H at 8 bohr from a metal, m = 1: a lower bound from the local energy, built term by term

An electron is kept in z > 0 by a hard wall, and is at distance b from a nucleus B of charge 1, fixed on the z axis at z = 8. Its distance from B's mirror image A is a. The medium behind the wall gives each charge an image of −1 times that charge. E is the lowest level with angular momentum 1 about the z axis. In atomic units, without the constant Coulomb energy between A and B,
  H = −∇²/2 + V, with V = 1/a − 1/b − 1/(4z).
A large variational calculation gives E ≈ −0.098759 (computed), and the continuum for this symmetry starts at −0.03125. The task is to prove a lower bound without a basis set.

Use the prolate spheroidal coordinates λ = (a + b)/16 and μ = (a − b)/16, and let p = λ² − μ², so that λ ≥ 1, 0 ≤ μ ≤ 1 and V = −1/(32λμ) − μ/(4p). The lowest state is unique and has no nodes beyond those that its symmetry forces, so it is χ times a function of λ and μ, where χ = x + iy. As ∇²χ = 0, ∇²(χf) = χΔf, where Δf = ∇²f + 2∇χ·∇f/χ. Then
  |∇λ|² = (λ² − 1)/(64p), |∇μ|² = (1 − μ²)/(64p), ∇λ·∇μ = 0, Δλ = λ/(16p), Δμ = −μ/(16p).

The local energy of φ = χ exp(−S) is
  W = Hφ/φ = V + ΔS/2 − |∇S|²/2.
For any state ψ of this form, integration by parts gives ⟨ψ|H − W|ψ⟩ = ∫|∇ψ − ψ∇φ/φ|²/2 ≥ 0, so E ≥ inf W (Barta's inequality). Here S must be finite inside the region. It may have cusps, but no kink across a surface, which would add a delta function to W. W is concave in the coefficients of S, so optimizing them is a convex problem with one constraint for each configuration, and only a few constraints are active. Adding a multiple of f to S changes W at the rate Δf/2 − ∇S·∇f. It can raise the best bound by at most its coefficient times the sum of these rates, weighted by the active constraints' Lagrange multipliers. Limits are for ε → 0⁺. Where W diverges, the constraint is that its leading coefficient is not negative, and the rates are those of that coefficient. The rates use the printed coefficients. Multipliers and optimized values are only computed. The multipliers add up to 1, apart from those where W diverges, and negligible ones are left out. “Proved” means that W ≥ the bound, with its denominators cleared, was verified rigorously for all configurations by Bernstein subdivision. Proved bounds are rounded down, and the gaps and their percentages come from the bounds and E as printed.

Start with S = αλ + βμ + γ ln(λμ), for which
  W = −γ(λ² − 1)/(128λ²p) − γ(1 − μ²)/(128μ²p) − 1/(32λμ) + αλ/(32p) − (β + 8)μ/(32p) − (γ/λ + α)²(λ² − 1)/(128p) − (1 − μ²)(γ/μ + β)²/(128p).
With γ = −0.4, β = −3.3 and α = 4.7, E ≥ −0.31 is proved, which leaves a gap of 0.21 to the computed E.
At the optimum, the active constraints are:
  (1) λ = 1/ε + 1, μ = 0.116ε (far away): W → −α²/128 − 15625γ²/26912 − 15625γ/26912 − 125/464, multiplier 0.69
  (2) λ = 1, μ = 0.07 (between A and B, 7.4 from B): multiplier 0.31
  (3) λ = 1 + ε, μ = 1 (at B): εW → α/64 − β/64 − 1/8, multiplier 2.6
Constraint (2) lies on λ = 1, where
  W = −γ/(128μ²) − 1/(32μ) + α/(32(1 − μ²)) − (β + 8)μ/(32(1 − μ²)) − (γ/μ + β)²/128.

Each new term comes from a scan of simple ones, with constants sized from the variational wave function. Every candidate in turn is added, with all the coefficients roughly optimized, and one is picked by how much of the gap it closes, with a penalty for a long Δf. The other candidates shown are sampled afterwards, favouring those that gain, but leaving out any that beat it or nearly tie. Pairs of the candidates shown are tried too, though some may be skipped. A pair is kept only if it looks clearly better than those tried that include the term picked and have no tiny coefficient. The search also tries dropping a term that it added earlier, or changing any constant in it. These tries are reported only when they are adopted.

Round 1. About 60 candidates are tried for a term δf, including these:
  f = 1/(0.5 + λ + μ), Δf = (4(μ − λ)/(0.5 + λ + μ)² + 2(λ² − μ²)/(0.5 + λ + μ)³)/(64p).
  f = λ/(1 + λ), Δf = 1/(32(1 + λ)(λ² − μ²)).
  f = μ²/(0.5 + λ), Δf = (2(1 − 5μ²)/(0.5 + λ) − 4λμ²/(0.5 + λ)² + 2μ²(λ² − 1)/(0.5 + λ)³)/(64p).
  f = λμ³, Δf = λ(3μ − 7μ³)/(32p).
  f = μ²/(2 + μ²), Δf = (2(1 − 5μ²)/(2 + μ²) + 2(9μ⁴ − 5μ²)/(2 + μ²)² + 8(μ⁴ − μ⁶)/(2 + μ²)³)/(64p).
  f = ln(1 + λ² − μ²), Δf = (4(λ² − μ² − λ⁴ + μ⁴)/(1 + λ² − μ²)² − 2(2 − 5λ² − 5μ²)/(1 + λ² − μ²))/(64p).
With all the coefficients optimized again:
  f | rates at (1), (2), (3) | weighted sum | best δ | bound
  1/(0.5 + λ + μ) | 0, −0.065, 0 | −0.020 | −0.30 | −0.298
  λ/(1 + λ) | 0, 0.0079, 0.0039 | 0.013 | 21 | −0.226
  μ²/(0.5 + λ) | 0, 0.023, −0.028 | −0.066 | −8.8 | −0.174
  λμ³ | 0, 0.0053, −0.031 | −0.079 | −0.98 | −0.244
  μ²/(2 + μ²) | 0, 0.017, −0.0069 | −0.013 | −9.7 | −0.217
  ln(1 + λ² − μ²) | 0, 0.014, 0.063 | 0.17 | 3.4 | −0.137
Keep ln(1 + λ² − μ²), so that S = αλ + βμ + γ ln(λμ) + δ ln(1 + λ² − μ²).
With δ = 3.4, γ = −0.5, β = −0.04 and α = 0.1, E ≥ −0.139 is proved, which leaves a gap of 0.040.
At the optimum, the active constraints are:
  (1) λ = 1.48, μ = 1 (on the axis, 3.8 from B): multiplier 0.44
  (2) λ = 1, μ = 0.7 (between A and B, 2.4 from B): multiplier 0.29
  (3) λ = 2.6, μ = 0.048 (20 from B): multiplier 0.27
Constraint (1) lies on μ = 1, where
  W = −(γ + 2δ)/(128λ²) − 1/(32λ) + δ/(16λ²(λ² − 1)) − (β − 2δ + 8)/(32(λ² − 1)) + αλ/(32(λ² − 1)) − (γ/λ + 2δ/λ + α)²/128.

Round 2. About 55 candidates are tried for a term ηf, including these:
  f = 1/λ, Δf = −(1/λ³ + 1/λ)/(32p).
  f = 1/λ², Δf = −(3/λ⁴ + 1/λ²)/(32p).
  f = λμ/(1 + λμ), Δf = −1/(32(1 + λμ)³).
  f = μ²/(1 + λ), Δf = −(6μ² − 1)/(32(1 + λ)(λ² − μ²)).
  f = μ²/(5 + λ), Δf = (2(1 − 5μ²)/(5 + λ) − 4λμ²/(5 + λ)² + 2μ²(λ² − 1)/(5 + λ)³)/(64p).
With all the coefficients optimized again:
  f | rates at (1), (2), (3) | weighted sum | best η | bound
  1/λ | 0.018, −0.061, 0.0033 | −0.0089 | −1.1 | −0.130
  1/λ² | 0.028, −0.12, 0.0028 | −0.022 | −0.46 | −0.130
  λμ/(1 + λμ) | −0.012, 0.018, 0.038 | 0.010 | 6.2 | −0.109
  μ²/(1 + λ) | −0.015, 0.013, 0.0013 | −0.0025 | −2.2 | −0.134
  μ²/(5 + λ) | −0.0073, 0.0060, 0.00061 | −0.0013 | −6.8 | −0.132
Keep λμ/(1 + λμ), so that S = αλ + βμ + γ ln(λμ) + δ ln(1 + λ² − μ²) + ηλμ/(1 + λμ).
With η = 6, δ = 1, γ = −1, β = −3.53 and α = 2.33, E ≥ −0.109 is proved, which leaves a gap of 0.010.
At the optimum, the active constraints are:
  (1) λ = 1.268, μ = 0.83 (3.5 from B): multiplier 0.84
  (2) λ = 1/ε + 1, μ = 0.4ε (far away): multiplier 0.09
  (3) λ = 1, μ = 0.14 (between A and B, 6.9 from B): multiplier 0.07
  (4) λ = 1, μ = ε (at the wall, between A and B, 8.0 from B): ε²W → −γ²/128 − γ/128, multiplier 0.086

Round 3. About 50 candidates are tried for a term ζf, including these:
  f = ln(1.2 − μ²), Δf = (2(5μ² − 1)/(1.2 − μ²) + 4(μ⁴ − μ²)/(1.2 − μ²)²)/(64p).
  f = μ²/(5 + λ).
  f = ln(0.5 + λ + μ), Δf = (4(λ − μ)/(0.5 + λ + μ) + (μ² − λ²)/(0.5 + λ + μ)²)/(64p).
  f = 1/(1.3 − μ), Δf = (2(1 − μ²)/(1.3 − μ)³ − 4μ/(1.3 − μ)²)/(64p).
  f = μ², Δf = (1 − 5μ²)/(32p).
  f = λμ, Δf = 0.
  f = λ/(5 + λ), Δf = (4λ/(5 + λ) + 2(1 − 3λ²)/(5 + λ)² + 2(λ³ − λ)/(5 + λ)³)/(64p).
The rates are left out, because not all their weighted sums are reliable.
With all the coefficients optimized again:
  f | best ζ | bound
  ln(1.2 − μ²) | −0.027 | −0.1083
  μ²/(5 + λ) | −1.7 | −0.1083
  ln(0.5 + λ + μ) | 1.4 | −0.1067
  1/(1.3 − μ) | 0.028 | −0.1082
  μ² | −0.28 | −0.1083
  λμ | −0.18 | −0.1085
  λ/(5 + λ) | 18 | −0.1059
Some of their pairs, including the one that looked best, as ζf + κg:
  f | g | best ζ, κ | bound
  ln(1.2 − μ²) | μ² | −0.033, −0.32 | −0.1077
  μ²/(5 + λ) | λ/(5 + λ) | −4.4, 17 | −0.1047
  ln(0.5 + λ + μ) | λμ | 4.5, 1.0 | −0.1036
  1/(1.3 − μ) | λ/(5 + λ) | −0.0034, 19 | −0.1059
Keep ln(0.5 + λ + μ) and λμ, so that S = αλ + βμ + γ ln(λμ) + δ ln(1 + λ² − μ²) + ηλμ/(1 + λμ) + ζ ln(0.5 + λ + μ) + κλμ.
With κ = 1, ζ = 4.4, η = 6.3, δ = −0.27, γ = −1, β = −7.7 and α = 1.41, E ≥ −0.1038 is proved, which leaves a gap of 0.0050.
At the optimum, the active constraints are:
  (1) λ = 1.277, μ = 0.83 (3.6 from B): multiplier 0.741
  (2) λ = 1.397, μ = 0.21 (9.5 from B): multiplier 0.19
  (3) λ = 1/ε + 1, μ = 0.4ε (far away): multiplier 0.04
  (4) λ = 1, μ = 0.14 (between A and B, 6.9 from B): multiplier 0.02
  (5) λ = 1.12, μ = 1 (on the axis, 0.96 from B): multiplier 0.009
  (6) λ = 1, μ = ε (at the wall, between A and B, 8.0 from B): ε²W → −γ²/128 − γ/128, multiplier 0.68

Round 4. About 40 candidates are tried for a term νf, including these:
  f = 1/(1.5 + μ), Δf = (4μ/(1.5 + μ)² + 2(1 − μ²)/(1.5 + μ)³)/(64p).
  f = μ².
  f = 1/λ².
  f = λμ³.
  f = 1/(2 − μ), Δf = (2(1 − μ²)/(2 − μ)³ − 4μ/(2 − μ)²)/(64p).
  f = μ/λ², Δf = −3(μ/λ⁴ + μ/λ²)/(32p).
With all the coefficients optimized again:
  f | rates at (1), (2), (3), (4), (5), (6) | weighted sum | best ν | bound
  1/(1.5 + μ) | 0.0019, −0.0071, 0, −0.031, 0.020, 0 | −0.00038 | −8.7 | −0.1010
  μ² | −0.0079, 0.018, 0, 0.042, −0.25, 0 | −0.0038 | −0.98 | −0.1024
  1/λ² | 0.012, 0.0095, 0, −0.064, −0.075, 0 | 0.0087 | 0.27 | −0.1020
  λμ³ | −0.0042, 0.012, 0, 0.012, −0.34, 0 | −0.0037 | no gain (meaning under about 1% of what is left to gain)
  1/(2 − μ) | −0.0025, 0.0093, 0, 0.029, −0.12, 0 | −0.00059 | no gain
  μ/λ² | 0.0048, 0.015, 0, 0.085, −0.17, 0 | 0.0066 | 0.29 | −0.1021
Keep 1/(1.5 + μ), so that S = αλ + βμ + γ ln(λμ) + δ ln(1 + λ² − μ²) + ηλμ/(1 + λμ) + ζ ln(0.5 + λ + μ) + κλμ + ν/(1.5 + μ).
With ν = −8.7, κ = 1, ζ = 2.77, η = 3.7, δ = −0.25, γ = −1, β = −7.89 and α = 2.502, E ≥ −0.1011 is proved, which leaves a gap of 0.0023.
At the optimum, the active constraints are:
  (1) λ = 1.256, μ = 0.78 (3.8 from B): multiplier 0.82
  (2) λ = 2.5, μ = 1 (on the axis, 12 from B): multiplier 0.08
  (3) λ = 1.936, μ = 0.16 (14 from B): multiplier 0.07
  (4) λ = 1, μ = 0.16 (between A and B, 6.7 from B): multiplier 0.03
  (5) λ = 1, μ = ε (at the wall, between A and B, 8.0 from B): ε²W → −γ²/128 − γ/128, multiplier 0.28
  (6) λ = 1 + ε, μ = 1 (at B): εW → α/64 − β/64 + δ/16 + ν/400 − 1/8, multiplier 0.11

Round 5. About 25 candidates are tried for a term τf, including these:
  f = 1/(2 − μ).
  f = μ³/λ, Δf = (3μ/λ − μ³/λ³ − 10μ³/λ)/(32p).
  f = λμ⁴, Δf = 3λ(μ² − 2μ⁴)/(16p).
  f = 1/λ².
  f = ln(2 − μ²), Δf = (2(5μ² − 1)/(2 − μ²) + 4(μ⁴ − μ²)/(2 − μ²)²)/(64p).
  f = μ²/(0.5 + μ²), Δf = (1 − 11μ² − 2μ⁴)/(16(1 + 2μ²)³(λ² − μ²)).
With all the coefficients optimized again:
  f | rates at (1), (2), (3), (4), (5), (6) | weighted sum | best τ | bound
  1/(2 − μ) | 0.0026, −0.0060, 0.0048, 0.026, 0, −0.016 | 0.0010 | 0.50 | −0.10058
  μ³/λ | 0.011, 0.0012, 0.0016, 0.014, 0, −0.063 | 0.0027 | 0.45 | −0.10006
  λμ⁴ | 0.027, −0.11, 0.0017, 0.0038, 0, −0.047 | 0.0084 | 0.039 | −0.10073
  1/λ² | 0.0079, 0.0071, 0.0086, −0.064, 0, −0.031 | 0.0023 | 0.051 | −0.10085
  ln(2 − μ²) | −0.0070, 0.012, −0.0044, −0.021, 0, 0.031 | −0.0023 | −0.18 | −0.10066
  μ²/(0.5 + μ²) | −0.0039, −0.0026, 0.014, 0.070, 0, −0.0069 | −0.0011 | −0.44 | −0.10069
Keep μ³/λ, so that S = αλ + βμ + γ ln(λμ) + δ ln(1 + λ² − μ²) + ηλμ/(1 + λμ) + ζ ln(0.5 + λ + μ) + κλμ + ν/(1.5 + μ) + τμ³/λ.
With τ = 0.5, ν = −14, κ = 1, ζ = 2.55, η = 3.31, δ = 0.27, γ = −1, β = −9.042 and α = 2.148, E ≥ −0.1001 is proved, which leaves a gap of 0.0013.

In all, S = 2.148λ − 9.042μ − ln(λμ) + 0.27 ln(1 + λ² − μ²) + 3.31λμ/(1 + λμ) + 2.55 ln(0.5 + λ + μ) + λμ − 14/(1.5 + μ) + 0.5μ³/λ
gives E ≥ −0.1001. The gap is 0.63% of the first one, and 2.0% of the binding energy. Optimized, all the terms give −0.10006, and leaving out one that was added earlier would give:
  without ln(1 + λ² − μ²): −0.10028
  without λμ/(1 + λμ): −0.1022
  without ln(0.5 + λ + μ): −0.1031
  without λμ: −0.1032
  without 1/(1.5 + μ): −0.1035